The Ising ferromagnet in a field on a three-dimensional net with coordination 3, 4 and 5, from its Lee–Yang zeros

The infinite net has sites A, B, C and D in each cell (r₁,r₂,r₃). The bonds are A–B, A–B(1,0,0), A–C, A–D(1,0,−1), B–C, B–D, C–D(0,−1,0), D–D(0,0,1) and their translates, where a bare letter means cell 0. Relative to all spins up, each bond of unlike spins has weight u = e^(−2βJ) = 1/2, and each down spin z = e^(−2βh) = 1/2. Bound p = lim (ln Z)/N per site.

Bounds are rounded outwards (lower ones down, upper ones up), and the table's gaps come from the printed numbers.

By Lee and Yang all zeros lie at z = e^(iθ), so p is the mean of g(x) = ½ ln(1/4 + (1/2)x) over x = 2 − 2cos θ in [0, 4], and g's derivatives alternate in sign. The cluster expansion p = Σ bₖzᵏ gives cₖ = ⟨cos kθ⟩ = −k bₖ, and then ⟨x⟩ = 2 − 2c₁, ⟨x²⟩ = 6 − 8c₁ + 2c₂, and so on.

A cell has one site of coordination 3, two sites of coordination 4 and one site of coordination 5, eight bonds, one triangle and one four-ring. Expanding the density of down spins on Weitz's tree of self-avoiding walks gives, per cell of four sites:
4b₁ = u³ + 2u⁴ + u⁵, so c₁ = −9/128
4b₂ = 2u⁵ + (5/2)u⁶ − 3u⁸ − 2u⁹ − (3/2)u¹⁰, so c₂ = −173/4096
4b₃ = u⁵ + 2u⁷ + 6u⁸ − (8/3)u⁹ − 14u¹⁰ − 9u¹¹ + (8/3)u¹² + 6u¹³ + 6u¹⁴ + (10/3)u¹⁵, so c₃ ≈ −0.03667
4b₄ = 2u⁷ + 3u⁸ + 11u¹⁰ − 4u¹¹ − (227/4)u¹² − 40u¹³ + 44u¹⁴ + 70u¹⁵ + (59/2)u¹⁶ − 8u¹⁷ − 23u¹⁸ − 20u¹⁹ − (35/4)u²⁰, so c₄ ≈ −0.02247
4b₅ = 2u⁸ + 5u⁹ + 4u¹⁰ + 6u¹¹ + 20u¹² − 39u¹³ − 210u¹⁴ − (679/5)u¹⁵ + 306u¹⁶ + 477u¹⁷ + 82u¹⁸ − 321u¹⁹ − (1628/5)u²⁰ − 112u²¹ + 52u²² + 95u²³ + 70u²⁴ + (126/5)u²⁵, so c₅ ≈ −0.01906
4b₆ = u⁸ + (1/2)u¹⁰ + 28u¹¹ + 23u¹² − 22u¹³ + 15u¹⁴ − (610/3)u¹⁵ − 824u¹⁶ − 274u¹⁷ + (5935/3)u¹⁸ + 2514u¹⁹ − 509u²⁰ − 3312u²¹ − (5005/2)u²² + 334u²³ + 1948u²⁴ + 1492u²⁵ + 346u²⁶ − (914/3)u²⁷ − 400u²⁸ − 252u²⁹ − 77u³⁰, so c₆ ≈ −0.01639
The next cₖ are about −0.0138, −0.0126, −0.0114, −0.0103, −0.00942.

For k = 0, 1, …, the moments mₖ = ⟨xᵏ⟩ begin 1, 137/64, 13267/2048, 710275/32768, then about 76.0515, 274.283. The means of (4 − x)xᵏ begin 119/64, 4269/2048, 138813/32768, then about 10.6520, 29.9227. These means, and the rules and series below, use the unrounded cₖ.

A Gauss, Radau or Lobatto rule replaces the spectrum by a few weighted nodes with the same moments up to order K, fixing none, one or both ends of x's range as nodes. The others are the roots of a polynomial that is orthogonal under the weight which vanishes at those ends. The rule integrates a Hermite interpolant of g, whose remainder has one sign, so rules with a node at 0 give lower bounds and the others upper bounds.
K = 1: Lobatto gives (119/256) g(0) + (137/256) g(4) ≈ −0.3222 + 0.2170, so p ≥ −0.106.
   Gauss gives g(137/64), so p ≤ 0.139.
K = 2: Radau gives 0.2926 g(0) + 0.7074 g(3.026) ≈ −0.2028 + 0.2006, so p ≥ −0.003.
   Radau gives 0.6459 g(1.121) + 0.3541 g(4) ≈ −0.068 + 0.144, so p ≤ 0.076.
K = 3: Lobatto gives 0.2084 g(0) + 0.5213 g(2.032) + 0.2703 g(4) ≈ −0.1445 + 0.0615 + 0.1096, so p ≥ 0.026.
   Gauss, from the roots of 7951360x² − 32752672x + 18602061, gives 0.4706 g(0.6803) + 0.5294 g(3.439) ≈ −0.1241 + 0.1794, so p ≤ 0.056.
K = 4: Radau, from the roots of x² − 5.046x + 5.145, gives 0.1596 g(0) + 0.4111 g(1.418) + 0.4293 g(3.628) ≈ −0.111 − 0.009 + 0.156, so p ≥ 0.036.
   Radau, from the roots of x² − 3.1078x + 1.2057, gives 0.3654 g(0.4544) + 0.4186 g(2.653) + 0.2160 g(4) ≈ −0.135 + 0.095 + 0.088, so p ≤ 0.048.

Gaps are relative to the last row's midpoint, p ≈ 0.0425, and K = 9 is skipped.
K | p ≥ | p ≤ | gap/p
5 | 0.0399 | 0.0447 | 11%
6 | 0.0414 | 0.0435 | 4.9%
7 | 0.04204 | 0.04292 | 2.1%
8 | 0.04229 | 0.04269 | 0.94%
10 | 0.042461 | 0.042540 | 0.19%
11 | 0.042483 | 0.042520 | 0.087%
These rules and 11 exact moments took 7 s. Up to K = 2 the lower rules don't beat the trivial p ≥ 0. The cluster expansion begins 9/256 + 173/32768 + 801/524288 + 94253/268435456 ≈ 0.04231. Over a range of z, until the bounds grow wide, K = 8 gives:
z | p ≥ | p ≤
1/10 | 0.007255 | 0.007256
1/4 | 0.019115 | 0.019116
1/2 | 0.04229 | 0.04269
3/4 | 0.065 | 0.080

The magnetization is M = ⟨(3/4)/(1/4 + (1/2)x)⟩. That function's derivatives have the opposite signs, so the K = 11 rules swap sides and give 0.89409 ≤ M ≤ 0.89495. Using only |cₖ| ≤ 1 beyond order 11 would leave a gap of 7.6×10⁻⁵ in p, 2.1 times the one in the row K = 11.